Model of an ion on sidebands of two modes with a Stark term: lowest level of a sector

A doublet (σz = ±1, σ₊ = σ₋† = |↑⟩⟨↓|) couples to untruncated oscillators a and b. In units of a's quantum,
H = a†a + b†b + 2.5σz − 0.5σz a†a + 0.25(a²σ₊ + a†²σ₋) + 0.2(b†σ₊ + bσ₋).
Enclose the lowest energy E among the states that H connects to |0,0,↓⟩ (no quanta in a, none in b).

Bounds are rounded outwards (lower ones down, upper ones up). Gaps, misses and percentage errors come from the printed numbers.

a²σ₊ annihilates |0,0,↓⟩, and b†σ₊ and a†²σ₋ alternately generate |0,0,↓⟩, |0,1,↑⟩, |2,1,↓⟩, |2,2,↑⟩, |4,2,↓⟩, …. In this chain d(n) = ⟨n|H|n⟩ and β(n) = ⟨n−1|H|n⟩², counting sites from 0.
|2j,j,↓⟩: d(2j) = 2j + j − 2.5 + 0.5(2j) = 4j − 2.5, β(2j) = 0.0625(2j)(2j−1).
|2j,j+1,↑⟩: d(2j+1) = 2j + (j+1) + 2.5 − 0.5(2j) = 2j + 3.5, β(2j+1) = 0.04(j+1).
Thus d = −2.5, 3.5, 1.5, 5.5, 5.5, 7.5, 9.5, 9.5, … and β = 0, 0.04, 0.125, 0.08, 0.75, 0.12, 1.875, 0.16, ….

For any weight q > 0, a link can lower the energy by at most qψ(n)² + (β/q)ψ(n−1)², by a completed square. So H ≥ diag R, with R(n) = d(n) − q(n) − β(n+1)/q(n+1) and q(0) = 0. The weights q(2j) = 2j and q(2j+1) = 1.6(j+1) give
R(2j) = 4j − 2.5 − 2j − 0.025 = 2j − 2.525,
R(2j+1) = 2j + 3.5 − 1.6(j+1) − 0.0625(2j+1) = 0.275j + 1.8375.
So R = −2.525, 1.8375, −0.525, 2.1125, 1.475, … and E ≥ R(0) = −2.525.

Now keep sites 0 to 3 exact. For the tail, q(2j) = 1.25(2j) and q(2j+1) = 1.25(j+1) give
R(2j) = 4j − 2.5 − 1.25(2j) − 0.032 = 1.5j − 2.532,
R(2j+1) = 2j + 3.5 − 1.25(j+1) − 0.05(2j+1) = 0.65j + 2.2.
Beyond site 3, R(n) ≥ R(4) = 0.468 ≥ x = −2.5068, so there the pivots of H − x, eliminated inwards by p(n) = d(n) − x − β(n+1)/p(n+1), are at least q(n). From q(4) = 5, rounding down:
p(3): 8.0068 − 0.75/5 → 7.8568
p(2): 4.0068 − 0.08/7.8568 → 3.9966
p(1): 6.0068 − 0.125/3.9966 → 5.9755
p(0): 0.0068 − 0.04/5.9755 → 0.0001
All are positive, so E ≥ −2.5068. The state ψ = (100, −3) has Σψ² = 10009 and Σdψ² = −25000 + 31.5 = −24968.5, and the links subtract 2(300√0.04) ≥ 120, so ⟨H⟩ ≤ (−24968.5 − 120)/10009 ≤ −2.5065.

The coupling lowers the level by S = d(0) − E ≈ 0.00669. Each row is a separate certificate, whose pivots keep more digits than the worked ones.
last site kept | lower (pivots) | upper (chain cut there) | gap/S | time
1 | −2.506716 | −2.506659 | 0.0085 | 3 ms
2 | −2.50669429 | −2.50669400 | 4.3e-5 | 3 ms
3 | −2.5066940937 | −2.5066940920 | 2.5e-7 | 4 ms

The bound −2.525 misses by 274% of S, of which 27% is ⟨R⟩ − R(0) and 73% the dropped squares. Uncertified, ⟨a†a⟩ ≈ 1.75e-5, ⟨b†b⟩ ≈ 0.00113 and ⟨σz⟩ ≈ −0.998.

Second-order perturbation theory about site 0 gives −2.5 − 0.04/6 ≈ −2.50666667, which is too high by 0.41% of S. Fourth order adds (0.04/6²)(0.04/6 − 0.125/4) ≈ −0.00002731, and the sum, −2.50669398, is too high by 0.0017% of S.

With the couplings scaled by λ, new round weights, and the miss and S taken from each row's upper bound:
λ | bound from the least R | E | its miss/S
0.25 | −2.502000 | [−2.500417, −2.500416] | 381%
0.5 | −2.50625 | [−2.50167, −2.50166] | 277%
1.5 | −2.5563 | [−2.5152, −2.5151] | 273%
2 | −2.6000 | [−2.5272, −2.5271] | 269%
3 | −2.7880 | [−2.5624, −2.5623] | 362%